Closing an energy window from both sides: 8 electrons in 7 orbitals of the anion [B-]=C=N with its C–N bond stretched to 3.35 Å

The anion CHBN⁻ (SMILES [B-]=C=N), with its C–N bond stretched from 1.33 to 3.35 Å. It lies in the xy plane. Bond lengths in Å: B–C 1.36. We keep 8 electrons in 7 localized ROHF/def2-SVP orbitals of the triplet, and freeze the other 12. Filled in the mean field: 1 = s(N), 2 = πz(B–C), 3 = σ(C–N). Half filled: 4 = π(B–C), 5 = pz(N). Empty: 6 = σ*(B–C–N), 7 = πz*(B–C).

H = Σ h_pq E_pq + ½ Σ (pq|rs)(E_pq E_rs − δ_qr E_ps), where E_pq = a_p†a_q + b_p†b_q, and a and b annihilate up and down electrons. Our bounds are for this finite model, defined by these rounded integrals, with h_pq = h_qp, (pq|rs) = (qp|rs) = (rs|pq) and all others zero. Repulsion integrals under 4 were replaced by their mean field. All energies are in millihartree.
h11 = −3104, h22 = −1901, h33 = −2540, h44 = −2033, h55 = −2727, h66 = −2095, h77 = −1460, h13 = −97, h14 = 27, h16 = 39, h25 = −1, h27 = 276, h34 = 72, h36 = 226, h46 = −39, h57 = −7
(11|11) = 726, (11|22) = 140, (11|33) = 477, (11|44) = 166, (11|55) = 623, (11|66) = 245, (11|77) = 128, (22|22) = 454, (22|33) = 216, (22|44) = 421, (22|55) = 138, (22|66) = 396, (22|77) = 421, (33|33) = 438, (33|44) = 242, (33|55) = 465, (33|66) = 307, (33|77) = 199, (44|44) = 488, (44|55) = 162, (44|66) = 424, (44|77) = 389, (55|55) = 669, (55|66) = 239, (55|77) = 126, (66|66) = 471, (66|77) = 366, (77|77) = 445
(13|13) = 70, (15|15) = 106, (16|16) = 20, (23|23) = 6, (24|24) = 21, (26|26) = 16, (27|27) = 111, (34|34) = 26, (35|35) = 24, (36|36) = 106, (37|37) = 4, (46|46) = 33, (47|47) = 15, (56|56) = 6, (67|67) = 17
(11|13) = −12, (11|14) = −4, (11|16) = 6, (11|27) = −22, (11|34) = −64, (11|36) = −157, (11|46) = 38, (11|57) = 4, (22|13) = 10, (22|16) = −8, (22|27) = −60, (22|34) = 45, (22|36) = 97, (22|46) = −34, (33|13) = 22, (33|14) = −7, (33|16) = −10, (33|27) = −39, (33|34) = −36, (33|36) = −87, (33|46) = 24, (44|13) = 12, (44|16) = −9, (44|27) = −79, (44|34) = 55, (44|36) = 95, (44|46) = −44, (55|13) = 4, (55|14) = −6, (55|27) = −21, (55|34) = −64, (55|36) = −152, (55|46) = 36, (55|57) = 4, (66|13) = 14, (66|16) = −10, (66|27) = −91, (66|34) = 30, (66|36) = 81, (66|46) = −27, (77|13) = 9, (77|16) = −7, (77|34) = 42, (77|36) = 87, (77|46) = −20
(13|14) = −15, (13|16) = −37, (14|16) = 8, (15|35) = 9, (23|24) = 4, (23|26) = 6, (23|67) = −6, (24|47) = −10, (26|37) = −4, (26|67) = −8, (27|34) = −14, (27|36) = −30, (27|46) = 17, (34|36) = 44, (34|46) = −4, (35|45) = −5, (35|56) = −12, (36|46) = −23, (37|47) = 4, (37|67) = 4

We want a narrow window on the energy E of the lowest triplet. Is the lower bound or the trial state more at fault? The variational 2-RDM (two-electron reduced density matrix) lower bound, or bootstrap, is a semidefinite program. Its unknowns are the one- and two-body moments (expectation values), and it minimizes ⟨H⟩ under conditions that the true state meets. The moments that it finds, the minimizer, need not be those of any state. They can be taken real, and averaged over spin rotations and the changes of orbitals' signs that leave H unchanged. For an open shell, averaging over rotations makes the program smaller but the bound weaker. We start with the sum rules ⟨N⟩ = 8, ⟨E_pq N⟩ = 8⟨E_pq⟩ and ⟨S²⟩ = 2, and with ⟨O†O⟩ ≥ 0 for every O that removes two electrons (the P condition), adds two (Q) or moves one (G). At each step we try further conditions, going on to larger ones, up to a limit, if none gains much. We shortlist them by their results, and from that list keep the cheapest that gains at least three quarters as much as the best. We then try some larger trial states, and take the smallest that would gain more than that condition did. As if full CI were out of reach, we allow at most 499 coefficients.

For orbital 1, say, α1 = a1†a1, β1 = b1†b1, α1′ = 1 − α1, n1 = E11, m1 = 2 − n1, q1 = n1 − 1, S1 is its spin, and z1, s1 and d1 project on zero, single and double occupation. A configuration lists the number of electrons in each orbital. The upper bound comes from a cheap configuration-interaction (CI) trial state, here CI in the configurations 2221100, 2021102, 2201120, 2111111, 2202110, 2211110, 2210120, 2120111 and 2112101, at −11005.028. Its main configurations, with their weights rounded down, are 2221100 89.3%, 2211110 3.9%, 2201120 3.2%, 2021102 1.9%, 2202110 0.79%, 2111111 0.44%. We start from the minimizer's likeliest configuration, and add others, now and later, in order of their gains in perturbation theory. Numbers are computed in floating point unless they are called proved. Proved bounds are rounded outwards. Unproved energies and gains can be off by 1 in their last digit, as we round them so that they add up. Working uses the printed numbers, an expectation value given without working uses the unrounded moments, and a 0 may be a small number rounded.

Step 1. P, Q and G give −11041.446, which leaves a gap of 36.418. We show a few of the moments, rounded, in units of 10⁻⁴. We mostly pick ones that differ a lot from the trial state's, or that a test below depends on.
moment | meaning | trial state | minimizer
d6 | σ*(B–C–N) doubly occupied | 344 | 827
m3 | holes in σ(C–N) | 1268 | 3500
s4 | π(B–C) singly occupied | 9888 | 8517
z2 | πz(B–C) empty | 194 | 330
m2n7 | holes in πz(B–C) times electrons in πz*(B–C) | 831 | 1593
S2·S6 | spin correlation of πz(B–C) and σ*(B–C–N) | 12 | 374
E63 | an electron from σ(C–N) to σ*(B–C–N) | 1589 | 744
Against the trial state, the minimizer changes the terms of H that move no electrons by +29.61. Among the others, it saves most on moving an electron from σ(C–N) to σ*(B–C–N) (−16.84), then a pair from σ(C–N) to σ*(B–C–N) (−12.27), then two electrons from σ(C–N) to π(B–C) and σ*(B–C–N) (−8.29).

Erdahl's T1 condition is ⟨O†O + OO†⟩ ≥ 0 for any sum O of products of three annihilators. The three-body terms cancel. T2 is like T1, but for products of a creator followed by two annihilators. The negative eigenvalues of the whole T1 matrix, over spin orbitals, add up to −6377 in those units, with most weight on products of the orbitals 236 (14%), 346 (14%), 247 (8%) and 446 (7%). Those of T2 add up to −21379, led by 6†36 (8%), 3†26 (4%), 3†34 (4%) and 7†36 (4%).

To find the numbered tests, we scan thousands of simple inequalities at the minimizer, and pick a few that it breaks, favouring short ones with a large estimated gain.

(1) X = m2 − n7, or 2 less the electrons in πz(B–C) and πz*(B–C), takes integer values, so X² ≥ X.
⟨X⟩ = ⟨m2 − n7⟩ = 1721 − 835 = 886
⟨X²⟩ = ⟨m2 + n7 + 2 z2 + 2 d7 − 2 m2n7⟩ = 1721 + 835 + 2(330) + 2(364) − 2(1593) = 758
⟨½X(X − 1)⟩ = ½(758) − ½(886) = −64, which is impossible. The trial state gives 0.

(2) The spin of πz(B–C) can couple to σ*(B–C–N) only while that holds one electron, and S2·S6 is −¾ in a singlet and ¼ in a triplet. So S2·S6 ≤ ¼ s6.
⟨¼ s6 − S2·S6⟩ = ¼(671) − 374 ≈ −206, which is impossible. The trial state gives 120. Mixing in 206/326 ≈ 63% of the trial state would repair it, so alone it can close at most that much of the gap.

T2′ extends T2 by letting each of its two squares add its own single annihilators, on any of the same orbitals, to O. Braces limit O to some orbitals. Three sets in braces give the orbitals for each of O's three factors. Doublet or quartet limits O to that spin. We can ask that a few orbitals have a positive reduced density matrix, with only the electron numbers and spins that the other orbitals can complete. Its higher moments are new unknowns, shared with any other condition on those orbitals.
A condition's cost is its number of Lagrange multipliers: one for an equation or inequality, and r(r + 1)/2 for each spin block with r rows, which makes 3724 for P, Q and G. Its least eigenvalue is that of its matrix at the current minimizer, in the moments' units, with a row for each distinct product of operators. Its gain is the rise in the bound when we add it and solve again. A density matrix has a row for each allowed state. Higher moments are chosen to make the least eigenvalue as large as possible, even where kept conditions share them.
To search for good orbitals for a type of condition, we estimate the gains of many choices, solve with up to three of the most promising, and list the best. Other candidates may just take the orbitals of a numbered test. In all we solve with 15 conditions, and list 7.
condition | cost | least eigenvalue | gain
(2) alone | 1 | – | 0.348
density matrix of {2,6} | 15 | −103 | 0.348
(1) for every choice of orbitals | 21 | – | 0.177
T2′ on {2,6} | 81 | −384 | 0.336
density matrix of {3,5,6} | 104 | −25 | 8.337
T1 on {2}{4,7}{2,3,6,7} | 106 | −296 | 1.467
doublet T1 on {2,4}{2,3,6}{3,4,6,7} | 435 | −449 | 4.331
We keep the density matrix of {3,5,6}, and the gap falls to 28.081.

We can also lower the upper bound. The trial state has 23 coefficients, one for each spin-adapted configuration, and we try some with more.
trial state | coefficients | fall in energy
the same CI with 2121101, 2001122, 2011112 and 2101121 added | 33 | 5.288
CI with a fixed number of electrons in each group of orbitals (2 in {1}, 2 in {2,7}, 2 in {3,6}, 2 in {4,5}) | 39 | −1.202
CISD (up to two electrons moved from 2221100) | 183 | 4.502
CISDT (up to three electrons moved from 2221100) | 435 | 7.305
The condition gained more, so the trial state stays.

Step 2. The unit is now 10⁻³.
moment | meaning | trial state | minimizer
d7 | πz*(B–C) doubly occupied | 19 | 38
m3 | holes in σ(C–N) | 127 | 312
s4 | π(B–C) singly occupied | 989 | 840
S2·S5 | spin correlation of πz(B–C) and pz(N) | −1 | 32
E43 | an electron from σ(C–N) to π(B–C) | −1 | 90

The negative eigenvalues of T1 add up to −517, led by 236 (13%), 346 (11%), 257 (10%) and 247 (9%). Those of T2 add up to −1607, led by 6†36 (8%), 7†27 (4%), 7†57 (3%) and 3†26 (3%).

(3) While πz(B–C) holds one electron, the other orbitals have spin ½ or 3/2, to make 1 in all. Then S2·S = ½(S² + S2² − (S − S2)²) is 1 or −½. So S2·S ≤ s2.
⟨S2·S⟩ = ⟨¾ s2 + S1·S2 + S2·S3 + S2·S4 + S2·S5 + S2·S6 + S2·S7⟩ = ¾(103) + 0 + 11 + 28 + 32 + 31 + (−6) ≈ 173
⟨s2 − S2·S⟩ = 103 − 173 = −70, which is impossible. The trial state gives 5.7.

(4) W = S4·S7 − 3 S5·S7 vanishes unless πz*(B–C) has an unpaired electron. If only orbital 4 has one too, W ≥ −¾, and if only 5 has, W ≥ −¾. If both have, W is −½ in the quartet and ½ ± ½√13 in the doublets. So, rounding down, W ≥ −(11/8) s7.
⟨(11/8) s7 + S4·S7 − 3 S5·S7⟩ = (11/8)(12) + (−11) − 3(18) = −48.5, which is impossible. The trial state gives 6.8.

We solve with 25 conditions, and list 9. From a long list like this one we also drop some at random, but never the best of all.
condition | cost | least eigenvalue | gain
(4) alone | 1 | – | 0.124
(3) alone | 1 | – | 0.765
(3) for every choice of orbitals | 7 | – | 0.802
density matrix of {2,4,7} | 104 | −1.5 | 1.896
(4) for every choice of orbitals | 210 | – | 0.144
doublet T1 on {2,4}{2,3,6}{3,4,6,7} | 435 | −28 | 4.022
quartet T1 | 630 | −5.7 | 0.021
T1 on {2,3,4,6,7} | 875 | −30 | 5.558
T1 on {2,6}{3,4,7}{2,3,4,5,6} | 940 | −28 | 4.522
We keep T1 on {2,3,4,6,7}, and the gap falls to 22.523.

trial state | coefficients | fall in energy
the same CI with 2121101, 2001122, 2011112 and 2101121 added | 33 | 5.288
the same CI with 2121101, 2001122, 2011112, 2101121, 2220110, 2212100, 2021120 and 2002112 added | 37 | 7.542
CISD (up to two electrons moved from 2221100) | 183 | 4.502
multireference CISD (up to two electrons moved from 2221100, 2211110 or 2201120) | 360 | 8.247
We move to the same CI with 2121101, 2001122, 2011112, 2101121, 2220110, 2212100, 2021120 and 2002112 added, at −11012.570, and the gap falls to 14.981.

Step 3.
moment | meaning | trial state | minimizer
d7 | πz*(B–C) doubly occupied | 25 | 31
m3 | holes in σ(C–N) | 177 | 288
s5 | pz(N) singly occupied | 1000 | 939
m2q5 | holes in πz(B–C) times excess electrons in pz(N) | 0 | 59
E43 | an electron from σ(C–N) to π(B–C) | 98 | 53
Against the trial state, the minimizer changes the terms of H that move no electrons by +27.86. Among the others, it saves most on moving an electron from σ(C–N) to π(B–C) (−16.92), then an electron from σ(C–N) to σ*(B–C–N) (−7.25).

The negative eigenvalues of T1 add up to −261, led by 257 (14%), 345 (12%), 456 (12%) and 236 (8%). Those of T2 add up to −1133, led by 6†36 (5%), 4†35 (5%), 5†46 (5%) and 3†26 (4%).

(5) This tests the amplitude for moving an electron from πz(B–C) to πz*(B–C) with the T2 operators u = b7†a2a7, v = b2†a2a7 and w = b4†a4a7, writing (u,v) for ⟨u†v + vu†⟩.
(u,u) = ⟨α2α7β7′ + α2′α7′β7⟩ = ⟨½ n7 − d7 + ⅔ S2·S7⟩ = ½(75) − 31 + ⅔(−6) = 2.5
(v,v) = ⟨α2β2′α7 + α2′β2α7′⟩ = ⟨½ m2 − z2 + ⅔ S2·S7⟩ = ½(144) − 36 + ⅔(−6) = 32
(w,w) = ⟨α4β4′α7 + α4′β4α7′⟩ = ⟨½ s4 + ⅔ S4·S7⟩ = ½(902) + ⅔(−11) ≈ 444
(u,v) = ⟨b7†b2α2′ − b7†b2α7⟩ = ⟨−½ E72n7 + ½ E72m2⟩ = −½(−21) + ½(−11) = 5
(u,w) = ⟨−a4†b7†b4a2⟩ = ⟨−⅙ E72 − ⅙ E72q4 − ⅓ E42E74⟩ = −⅙(98) − ⅙(2) − ⅓(84) ≈ −45
(v,w) = ⟨−a2†b4†b2a4⟩ = ⟨⅔ S2·S4⟩ = ⅔(6) = 4
For O = 11u − 2v + w, (O,O) = 121(2.5) + 4(32) + 444 − 44(5) + 22(−45) − 4(4) = −351.5, which is impossible. The trial state gives 273. So alone it can close at most 351.5/624.5 ≈ 56% of the gap.

(6) An odd number of electrons in πz(B–C), pz(N) and πz*(B–C) leaves a net spin. With Y = m2 − q5 − n7 and T = S2 − S5 + S7, Y + 2Tz is odd, so its square is at least 1, and averaging over rotations gives 3Y² + 4T² ≥ 3.
⟨Y²⟩ = ⟨1 + m2 + n7 + 2 z2 − s5 + 2 d7 − 2 m2q5 − 2 m2n7 + 2 q5n7⟩ = 1000 + 144 + 75 + 2(36) − 939 + 2(31) − 2(59) − 2(140) + 2(7) = 30
⟨T²⟩ = ⟨¾ s2 + ¾ s5 + ¾ s7 − 2 S2·S5 + 2 S2·S7 − 2 S5·S7⟩ = ¾(73) + ¾(939) + ¾(13) − 2(20) + 2(−6) − 2(9) ≈ 699
⟨3Y² + 4T² − 3⟩ = 3(30) + 4(699) − 3000 = −114, which is impossible. The trial state gives 34. So alone it can close at most 114/148 ≈ 77% of the gap.

We solve with 11 conditions, and list 8.
condition | cost | least eigenvalue | gain
(6) alone | 1 | – | 0.035
(5) alone | 1 | – | 0.178
doublet T1 on {2}{5,6,7}{5,6,7} | 45 | −19 | 0.272
T2 on {2,4,7} | 423 | −4.2 | 0.190
quartet T1 | 630 | −1.8 | 0.017
density matrix of {3,4,5,6} | 878 | −1.2 | 8.464
T1 on {2,6}{3,4,7}{2,3,4,5,6} | 940 | −19 | 0.227
doublet T2 on {3,4,5,6} | 2080 | −42 | 0.638
The last addition has cut the gain of T1 on {2,6}{3,4,7}{2,3,4,5,6} from 4.522 to 0.227. We keep the density matrix of {3,4,5,6}, and the gap falls to 6.517.

trial state | coefficients | fall in energy
the same CI with 2012102 and 2102111 added | 41 | 0.668
the same CI with 2012102, 2102111, 2020112 and 1211120 added | 45 | 1.006
the same CI with 2012102, 2102111, 2020112, 1211120, 1221110, 0221120, 1222100 and 2010122 added | 51 | 1.505
CI with at most two singly occupied orbitals | 210 | −13.914
The condition gained more, so the trial state stays.

Step 4. The unit is now 10⁻⁴.
moment | meaning | trial state | minimizer
d7 | πz*(B–C) doubly occupied | 247 | 290
q5 | excess electrons in pz(N) | 0 | 389
s5 | pz(N) singly occupied | 10000 | 9611
S4·S7 | spin correlation of π(B–C) and πz*(B–C) | −53 | −141
E63 | an electron from σ(C–N) to σ*(B–C–N) | 1576 | 1402

The negative eigenvalues of T1 add up to −1977, led by 257 (16%), 247 (12%), 267 (8%) and 236 (6%). Those of T2 add up to −7987, led by 7†27 (5%), 7†47 (5%), 2†25 (4%) and 5†27 (4%).

(7) The spin of πz*(B–C) can't pair fully with πz(B–C) and π(B–C) at once. They have spin j ≤ 1, and its product with a spin ½ is at least −(j + 1)/2. So S7·(S2 + S4) ≥ −s7.
⟨s7 + S2·S7 + S4·S7⟩ = 168 + (−71) + (−141) = −44, which is impossible. The trial state gives 25.9.

We solve with 9 conditions, and list 6.
condition | cost | least eigenvalue | gain
density matrix of {2,4,7} | 104 | −2.7 | 0.796
quartet T1 | 630 | −26 | 0.010
density matrix of {2,4,6,7} | 878 | −1.7 | 1.506
doublet T2 on {3,4,5,6} | 2080 | 35 | 0.000
doublet T1 on {1,5,7}{2,3,4,6}{2,3,4,5,6,7} | 3240 | −151 | 0.303
doublet T2 on {2,3,4,5,6,7}†{2,5,7}{2,4,5,7} | 4095 | −143 | 0.274
We keep the density matrix of {2,4,6,7}, and the gap falls to 5.011.

trial state | coefficients | fall in energy
the same CI with 2012102 and 2102111 added | 41 | 0.668
the same CI with 2012102, 2102111, 2020112 and 1211120 added | 45 | 1.006
the same CI with 2012102, 2102111, 2020112, 1211120, 1221110, 0221120, 1222100 and 2010122 added | 51 | 1.505
multireference CISD (up to two electrons moved from 2221100 or 2211110) | 336 | −0.730
The condition gained more, so the trial state stays.

We stop here, at our limit of four steps.

These four additions cost 2735. Leaving out each addition in turn would lose 0.000, 0.748, 8.810 and 1.506. So the density matrix of {3,5,6} could now be dropped. For comparison, with the last trial state, P, Q and G would leave 21.845 with all of T1 at a cost of 6958, or 14.605 with all of T2′ at a cost of 74781.

For the member of the multiplet with Sz = S, which S₊ annihilates, instead of the average over rotations, P, Q and G alone would cost 10675 and leave an energy gap of 19.388.

For the conditions that we kept, the Lagrange multipliers write H as a constant plus terms with nonnegative expectation values (a sum-of-squares certificate, too long to print). Rounding them and the trial state, checking in exact arithmetic and rounding the result outwards proves −11017.581 ≤ E ≤ −11012.570.
Evaluating the certificate in the trial state shows where the remaining gap is, rounded so as to add up: 0.591 in P, 1.099 in Q, 2.206 in G, 0.038 in the density matrix of {3,5,6}, 0.186 in T1 on {2,3,4,6,7}, 0.538 in the density matrix of {3,4,5,6} and 0.353 in the density matrix of {2,4,6,7}. Full CI, which is affordable here, gives −11014.502, so 1.932 of the gap is the trial state's own error.